A ladder of bounds on the lowest ¹A₁, ³B₂ and ¹B₂ levels of Li₂⁴⁺ beside two charges −1/2 (centred triangle, R = 0.8 bohr)

Two electrons move in the continuum around fixed point charges: Li(1), Li(2) and X(2) form an equilateral triangle, at a distance R from X(1) at its centre, where R = 0.8. In atomic units Ĥ = h₁ + h₂ + 1/r₁₂, with h = −∇²/2 + (1/2)/r_X(1) − 3/r_Li(1) − 3/r_Li(2) + (1/2)/r_X(2). Energies omit the Coulomb energy among the centres, −2·(3/2)/0.8 + (1/4)/0.8 − 2·(3/2)/1.3856 + 9/1.3856 ≈ 0.893. The point group is C2v, with X(1) at (0, 0, 0.29), Li(1) at (0, 0.69, −0.11), Li(2) at (0, −0.69, −0.11) and X(2) at (0, 0, 1.09). In each of the sectors ¹A₁ (totally symmetric), ³B₂ (transforming like y) and ¹B₂, the levels are E₀ ≤ E₁ ≤ …, with each multiplet counted once. Enclose E₀.

Bounds are rounded outwards (lower ones and ρ down, upper ones up). Percentage gaps come from the printed numbers.

The simplest bound drops the negative charges, which only repel the electrons, and unites the other centres. With the hydrogen-like g_A = −∇²/2 − 6/r_A, h ≥ (1/2)g_Li(1) + (1/2)g_Li(2), so dropping the electrons' own repulsion and filling each g's shells gives at least −36 for singlets (1s²) and −22.5 for triplets (1s 2s). The states of h below −1.09 are counted by the eigenvalues above 1 of its Birman–Schwinger kernel. Expanding that in 1540 Sturmians, with a bound on the rest, shows that eigenvalue number 14 is at most 0.959, so there are only 13: 6×a₁ + 3×b₂ + 3×b₁ + a₂. Gaussian orbitals |i⟩ approximate those, and 3×a₁ + 2×b₂ + a₂ + b₁ more allow for correlation. Bounds on their residuals prove h ≥ Σ eᵢ|i⟩⟨i| − 1.09(1 − P), where P projects on all 20. These are the main ones used below, with their radius about the centre of |charge|, their mean inverse distance from each kind of centre (which shows where they sit) and their e:

orbital | √⟨r²⟩ | ⟨1/r_X(1)⟩ | ⟨1/r_Li(1)⟩ | ⟨1/r_X(2)⟩ | e
1a₁ | 0.850 | 1.29 | 1.82 | 0.73 | −6.010
1b₂ | 0.933 | 1.14 | 1.95 | 0.70 | −5.313
2a₁ | 1.57 | 0.76 | 0.80 | 0.57 | −2.330
3a₁ | 2.1 | 0.63 | 0.66 | 0.54 | −1.958
2b₂ | 2.3 | 0.51 | 0.63 | 0.41 | −1.709
3b₂ | 2.1 | 0.58 | 0.60 | 0.55 | −1.474

¹A₁ has 9·10/2 (a₁⊗a₁) + 5·6/2 (b₂⊗b₂) + 4·5/2 (b₁⊗b₁) + 2·3/2 (a₂⊗a₂) = 73 configurations. ³B₂ has 9·5 (a₁⊗b₂) + 4·2 (b₁⊗a₂) = 53 configurations. ¹B₂ has 9·5 (a₁⊗b₂) + 4·2 (b₁⊗a₂) = 53 configurations. Without repulsion a configuration has its bare energy, the sum of its e. A state with an electron outside P is only known to lie above −6.010 − 1.09 = −7.100, a ceiling on every bound from these orbitals. Bazley's projection restores part of the repulsion: by Cauchy–Schwarz, 1/r₁₂ is at least the operator that is (Q r₁₂ Q)⁻¹ on a set Q of configurations and 0 elsewhere, so that replacement lowers every level.

Alone in Q, a configuration is lifted by 1/⟨r₁₂⟩, which is less than its true ⟨1/r₁₂⟩, while the others stay at their bare energies. The lowest few are:

sector | configuration | bare | ⟨r₁₂⟩ | bare + 1/⟨r₁₂⟩ | ⟨1/r₁₂⟩
¹A₁ | (1a₁)² | −6.010 − 6.010 = −12.020 | 1.066 | −11.08 | 1.32
¹A₁ | (1b₂)² | −5.313 − 5.313 = −10.626 | 1.154 | −9.76 | 1.34
¹A₁ | 1a₁ 2a₁ | −6.010 − 2.330 = −8.340 | 1.539 | −7.69 | 0.846
¹A₁ | 1a₁ 3a₁ | −6.010 − 1.958 = −7.968 | 2.038 | −7.48 | 0.672
³B₂ | 1a₁ 1b₂ | −6.010 − 5.313 = −11.323 | 1.510 | −10.66 | 0.726
³B₂ | 1a₁ 2b₂ | −6.010 − 1.709 = −7.719 | 2.285 | −7.28 | 0.526
³B₂ | 1b₂ 2a₁ | −5.313 − 2.330 = −7.643 | 1.659 | −7.04 | 0.710
³B₂ | 1a₁ 3b₂ | −6.010 − 1.474 = −7.484 | 2.133 | −7.02 | 0.568
¹B₂ | 1a₁ 1b₂ | −6.010 − 5.313 = −11.323 | 0.7195 | −9.93 | 1.90
¹B₂ | 1a₁ 2b₂ | −6.010 − 1.709 = −7.719 | 2.271 | −7.28 | 0.592
¹B₂ | 1b₂ 2a₁ | −5.313 − 2.330 = −7.643 | 1.627 | −7.03 | 0.799
¹B₂ | 1a₁ 3b₂ | −6.010 − 1.474 = −7.484 | 2.119 | −7.01 | 0.609

With Q made of all configurations of the lowest orbitals (13 s in all), each sector's first two levels are bounded as follows:

orbitals | size of Q in ¹A₁ | E₀ ≥ | E₁ ≥ | size of Q in ³B₂ | E₀ ≥ | E₁ ≥ | size of Q in ¹B₂ | E₀ ≥ | E₁ ≥
1 | 1 | −11.082 | −10.626 | 0 | −11.323 | −7.719 | 0 | −11.323 | −7.719
2 | 2 | −11.042 | −9.538 | 1 | −10.661 | −7.719 | 1 | −9.934 | −7.719
3 | 3 | −11.040 | −9.536 | 1 | −10.661 | −7.719 | 1 | −9.934 | −7.719
4 | 5 | −11.038 | −9.531 | 2 | −10.661 | −7.719 | 2 | −9.927 | −7.719
6 | 12 | −11.022 | −9.510 | 4 | −10.646 | −7.719 | 4 | −9.908 | −7.719
9 | 18 | −11.020 | −9.490 | 13 | −10.643 | −7.278 | 13 | −9.884 | −7.271
13 | 34 | −11.018 | −9.489 | 21 | −10.643 | −7.278 | 21 | −9.882 | −7.271
16 | 53 | −10.990 | −9.410 | 35 | −10.620 | −7.255 | 35 | −9.812 | −7.246
20 | 73 | −10.975 | −9.361 | 53 | −10.616 | −7.250 | 53 | −9.745 | −7.240

For a normalized ψ of K symmetrized correlated Gaussians, λ = ⟨Ĥ⟩ is an upper bound and r = (Ĥ − λ)ψ is the residual. If λ < ρ ≤ E₁, then (Ĥ − E₀)(Ĥ − ρ) ≥ 0, which gives Temple's E₀ ≥ λ − ‖r‖²/(ρ − λ). Even with half its kinetic energy, h is certified to stay above −11.4. So with T the electrons' kinetic energy and any s > 0, Ĥ + c ≥ (T + s)/2 for c = 22.8 + s/2. Dividing the product by Ĥ + c discounts the residual's short wavelengths, and gives the weighted bound E₀ ≥ λ − μ(ρ + c)/(ρ − λ) for a certified μ ≥ 2⟨r|(T + s)⁻¹|r⟩. Both norms are rounded up far enough to cover the rounding of λ.

¹A₁ has ρ = −9.361, s = 5 and c = 25.3:

K | λ | ‖r‖² | μ | Temple's bound | weighted bound | seconds
4 | −10.826 | 29.0 | 0.214 | −30.7 | −13.155 | 0.07
8 | −10.907 | 17.4 | 0.0605 | −22.2 | −11.531 | 0.2
16 | −10.930 | 9.21 | 0.0114 | −16.80 | −11.046 | 0.4
32 | −10.9342 | 4.22 | 0.00160 | −13.62 | −10.9505 | 1.1
64 | −10.93483 | 1.69 | 0.000187 | −12.01 | −10.93673 | 3.6
128 | −10.934902 | 0.588 | 2.12×10⁻⁵ | −11.309 | −10.935117 | 12
256 | −10.9349089 | 0.349 | 3.53×10⁻⁶ | −11.157 | −10.9349447 | 48

In the last row ρ − λ = 1.5739089, so the weighted bound subtracts 3.53×10⁻⁶·15.939/1.5739089 ≤ 0.0000358.

³B₂ has ρ = −7.25, s = 5 and c = 25.3:

K | λ | ‖r‖² | μ | Temple's bound | weighted bound | seconds
4 | −10.551 | 29.3 | 0.115 | −19.43 | −11.180 | 0.09
8 | −10.593 | 14.1 | 0.0251 | −14.82 | −10.729 | 0.2
16 | −10.6028 | 6.37 | 0.00453 | −12.51 | −10.6272 | 0.4
32 | −10.60449 | 2.99 | 0.000614 | −11.496 | −10.60780 | 1.2
64 | −10.604703 | 1.33 | 6.65×10⁻⁵ | −11.002 | −10.605061 | 4.9
128 | −10.6047250 | 0.661 | 7.90×10⁻⁶ | −10.802 | −10.6047676 | 13
256 | −10.60472738 | 0.320 | 1.48×10⁻⁶ | −10.7002 | −10.60473535 | 48

In the last row ρ − λ = 3.35472738, so the weighted bound subtracts 1.48×10⁻⁶·18.05/3.35472738 ≤ 0.00000797.

¹B₂ has ρ = −7.24, s = 5 and c = 25.3:

K | λ | ‖r‖² | μ | Temple's bound | weighted bound | seconds
4 | −9.494 | 25.5 | 0.153 | −20.9 | −10.720 | 0.07
8 | −9.550 | 12.4 | 0.0414 | −14.92 | −9.874 | 0.1
16 | −9.5683 | 8.56 | 0.0103 | −13.25 | −9.6482 | 0.3
32 | −9.5722 | 3.13 | 0.00160 | −10.92 | −9.5846 | 0.9
64 | −9.57286 | 1.18 | 0.000196 | −10.079 | −9.57438 | 3.0
128 | −9.572934 | 0.623 | 2.49×10⁻⁵ | −9.840 | −9.573127 | 13
256 | −9.5729417 | 0.310 | 3.53×10⁻⁶ | −9.706 | −9.5729691 | 46

In the last row ρ − λ = 2.3329417, so the weighted bound subtracts 3.53×10⁻⁶·18.06/2.3329417 ≤ 0.0000274.

Here are the lower bounds together. In brackets is each one's gap to the best upper bound, relative to the ionization energy (the ion's ground energy, from a separate trial function, less this level's upper bound: −6.009 + 10.934 = 4.925 for ¹A₁, −6.009 + 10.604 = 4.595 for ³B₂, −6.009 + 9.572 = 3.563 for ¹B₂).

method | ¹A₁ | ³B₂ | ¹B₂
united positive centres | −36 (509%) | −22.5 (259%) | −36 (742%)
bare | −12.020 (22%) | −11.323 (16%) | −11.323 (49%)
Bazley, one configuration | −11.082 (3.0%) | −10.661 (1.2%) | −9.934 (10%)
Bazley, 20 orbitals | −10.975 (0.81%) | −10.616 (0.25%) | −9.745 (4.8%)
Temple | −11.157 (4.5%) | −10.7002 (2.1%) | −9.706 (3.7%)
weighted | −10.9349447 (0.00073%) | −10.60473535 (0.00017%) | −9.5729691 (0.00077%)
E₀ ∈ | [−10.9349447, −10.9349089] | [−10.60473535, −10.60472738] | [−9.5729691, −9.5729417]

³B₂ − ¹A₁ is in [0.33017355, 0.33021732], and the first row whose bound on ³B₂ proves that order is "Bazley, one configuration". ¹B₂ − ¹A₁ is in [1.3619398, 1.3620030], and the first row whose bound on ¹B₂ proves that order is "Bazley, one configuration". The lowest triplet is ³B₂, as the same methods give ³B₁ ≥ −7.728, ³A₁ ≥ −7.687 and at least −7.100 in every other sector. The last trial functions have these means, which are not bounds (Σ runs over the electrons, and equivalent centres are averaged):

state | kinetic energy | r₁₂ | 1/r₁₂ | Σ1/r_X(1) | Σ1/r_Li(1) | Σ1/r_X(2)
¹A₁ | 7.891 | 1.35 | 0.914 | 2.502 | 3.618 | 1.438
³B₂ | 9.265 | 1.55 | 0.705 | 2.387 | 3.746 | 1.415
¹B₂ | 7.775 | 0.842 | 1.602 | 2.373 | 3.474 | 1.410